Delsarte–Yudin and Cohn–Woo three-point bounds for 40 particles on the sphere S³ with the Gaussian core exp(−4r²)

N = 40 classical particles lie on the unit sphere in ℝ⁴, and r is the chord between two. The energy E sums exp(−4r²) over all 780 pairs, and E₀ is its minimum.

Bounds are rounded outwards (lower ones down, upper ones up). The percentages that pairs and triples leave or close come from the printed bounds, and shares of the slack are rounded so that they add up.

With t = x·y = 1 − r²/2, a pair has f(t) = exp(8t − 8). The zonal polynomials of S³ are P₁ = t, P₂ = (4t² − 1)/3, P₃ = 2t³ − t, P₄ = (16t⁴ − 12t² + 1)/5, P₅ = (16t⁵ − 16t³ + 3t)/3, P₆ = (64t⁶ − 80t⁴ + 24t² − 1)/7, … By the addition theorem, each structure factor S_k = 1 + (1/20) Σ_pairs P_k(t) is a sum of squares. For h = Σ c_k P_k,
E = 800 c₀ − 20 h(1) + Σ_pairs (f − h) + 20 Σ_(k≥1) c_k S_k,
so E₀ ≥ 800 c₀ − 20 h(1) if h ≤ f and c₁, c₂, … ≥ 0.

Where should h touch f? The uniform moments are ⟨t^j⟩ = 0, 1/4, 0, 1/8, 0, 5/64, 0, … If S₁ to S_m vanished, a particle's 39 partners would have Σ t^j = 40⟨t^j⟩ − 1 = −1, 9, −1, 4, −1, 17/8, −1, … up to j = m. Rule m, the Gauss or Radau quadrature for these sums, puts w partners at each root t of a polynomial. As f's derivatives are nonnegative, its Hermite interpolant there is an h ≤ f. Each has c_k ≥ 0, and proves E₀ ≥ 20 Σ w f. The last column is the rule's own 1 + Σ w P_(m+1)(t), which no real configuration can make negative. All entries are calculated from the unrounded t and w.
m | polynomial | t (w) | f(t) | lower bound | S_(m+1)
1 | 39t + 1 | −1/39 (39) | 0.0002732 | 0.21 | −12
2 | (t + 1)(19t − 4) | −1 (7.61), 4/19 (31.39) | 1.125×10⁻⁷, 0.001808 | 1.13 | −13
3 | 35t² + 3t − 8 | −0.523 (18.8), 0.437 (20.2) | 5.117×10⁻⁶, 0.01108 | 4.47 | −5.9
4 | (t + 1)(24t² − 5t − 4) | −1 (2.6), −0.317 (20.8), 0.525 (15.6) | 1.125×10⁻⁷, 2.653×10⁻⁵, 0.02246 | 7.01 | −5.6
5 | 26t³ + 6t² − 11t − 1 | −0.735 (8.69), −0.088 (18.47), 0.593 (11.84) | 9.367×10⁻⁷, 0.0001655, 0.03843 | 9.164 | −2.2
6 | (t + 1)(8t³ − 3t) | −1 (1), −0.612 (10.67), 0 (16.67), 0.612 (10.67) | 1.125×10⁻⁷, 2.501×10⁻⁶, 0.0003355, 0.04500 | 9.713 | 0
The rule for m = 7 is the same. Rule 6 has S₈ = 6.7, S₉ = 0, S₁₀ = −0.91, S₁₁ = 0, S₁₂ = 1.9. Imposing S_k ≥ 0 up to k = 22 gives 9.772.

For an explicit h of degree 5, round the nodes to −0.7, −0.7, −0.1, −0.1, 0.6, 0.6 (doubled where h is tangent). Calculated unrounded and shown to 6 decimals, f's divided differences are
order 0: 0.000001, 0.000001, 0.000151, 0.000151, 0.040762, 0.040762
order 1: 0.00001, 0.000249, 0.001206, 0.058016, 0.326098
order 2: 0.000399, 0.001595, 0.081158, 0.382973
order 3: 0.001993, 0.061203, 0.431165
order 4: 0.045546, 0.284586
order 5: 0.183877
h = 0.000001 + 0.00001(t + 0.7) + 0.000399(t + 0.7)² + 0.001993(t + 0.7)²(t + 0.1) + 0.045546(t + 0.7)²(t + 0.1)² + 0.183877(t + 0.7)²(t + 0.1)²(t − 0.6)
= −0.000016 − 0.004531t − 0.026546t² + 0.041768t³ + 0.229423t⁴ + 0.183877t⁵
= 0.022025 + 0.073815 P₁ + 0.109141 P₂ + 0.112823 P₃ + 0.071695 P₄ + 0.034477 P₅.
Here f − h = (t + 0.7)²(t + 0.1)²(t − 0.6)² f⁽⁶⁾(ξ)/720 ≥ 0, h(1) = 0.423976 and E₀ ≥ 9.14.

Could real particles follow rule 6? Call its shells A, B, C, D. The polynomials ℓ_a = Σ ℓ_ak P_k that are 1 on shell a and 0 on the others are −0.2 P₁ − 0.8 P₃, 0.3333 − 0.3865 P₁ + P₂ + 1.7199 P₃, 0.3333 − 0.3333 P₁ − 2 P₂ − 1.3333 P₃, 0.3333 + 0.9199 P₁ + P₂ + 0.4135 P₃. Sums of their products would be uniform averages, so a pair in shell c, at t, would carry 40 Σ ℓ_ak ℓ_bk P_k(t)/n_k − ℓ_a(1)δ_bc − ℓ_b(1)δ_ac triangles with the other sides a and b, where n_k = 1, 4, 9, 16 counts harmonics. The table uses the unrounded t and ℓ, and takes each triangle on one of its sides.
ab on c | Gram determinant | count
AA on A | −4 | 0
AB on A | −2.6 | 0
AC on A | −1 | 0
AD on A | −0.15 | 0
BB on A | −1.5 | 0
BC on A | −0.375 | 0
BD on A | 0 | 10.667
CC on A | 0 | 16.667
CD on A | −0.375 | 0
DD on A | −1.5 | 0
BB on B | −0.584 | 0.069
BC on B | 0.25 | 4.63
BD on B | 0.334 | 4.968
CC on B | 0.625 | 7.407
CD on B | 0.25 | 4.63
DD on B | −0.584 | 0.069
CC on C | 1 | 5.185
CD on C | 0.625 | 4.741
DD on C | 0.25 | 2.963
DD on D | 0.334 | 4.968
The count is positive, although a negative determinant forbids the triangle, for BB on B and DD on B.

For three distinct particles x, y, z let u = x·y, v = x·z, p = y·z − uv and q = (1 − u²)(1 − v²). The zonal polynomials of the azimuths about x become Q₀ = 1, Q₁ = p, Q₂ = (3p² − q)/2, Q₃ = (5p³ − 3pq)/2, Q₄ = (35p⁴ − 30p²q + 3q²)/8, Q₅ = (63p⁵ − 70p³q + 15pq²)/8, … Averaged over triples, M_k[i, j] = 38⟨u^i v^j Q_k⟩ + ⟨u^(i+j) (1 − u²)^k⟩ is positive semidefinite, by the same addition theorem, and the Gram determinant requires q ≥ p². A semidefinite program adds this up to total degree D, and interval arithmetic verifies its bound.
D | moments | nearest shells t (w) with w > 0.06, uncertified | lower bound | seconds
12 | 101 | −1 (1), −0.63 (9.8), −0.15 (6.3), 0.06 (11.4), 0.62 (10.4) | no gain | 2.2
14 | 146 | …, −0.63 (9.7), −0.17 (5.1), 0.04 (11.9), 0.23 (0.9), 0.62 (10.3) | 9.791 | 2.9
16 | 203 | …, −0.57 (5.4), −0.14 (7.7), 0.09 (10), 0.48 (0.2), 0.62 (10) | 9.843 | 8.8

The best of 1000 numerical descents has, numerically, 18 kinds of site, with t from −1 to 0.696. Its verified energy gives 9.843 ≤ E₀ ≤ 10.092. Pairs alone leave 3.2% of the upper bound. Triples close 0% of that at D = 12, 5.9% at D = 14 and 22.2% at D = 16, leaving 2.5%.

At D = 16 the gain over pairs (uncertified) falls to 62% without M₁, 83% without M₂, 67% without M₃, 80% without M₄ and 94% without M₅. It stays above 95% without any one of q ≥ p² and M₀. These tests don't cover the other constraints. S₁ to S₁₀ are 0, 0.00040, 0, 0.00030, 0, 0.043, 0.65, 5.1, 0.58, 0.063 in the relaxed optimum (where 0 means under 10⁻⁴) and 4.9×10⁻⁶, 0.0016, 0.0037, 0.0039, 0.024, 0.12, 1.1, 4.0, 0.61, 0.53 in the trial. On the trial, the certificate's slack comes from penalized triangles (59%), M₄ (11%), M₃ (7%) and smaller terms (23%).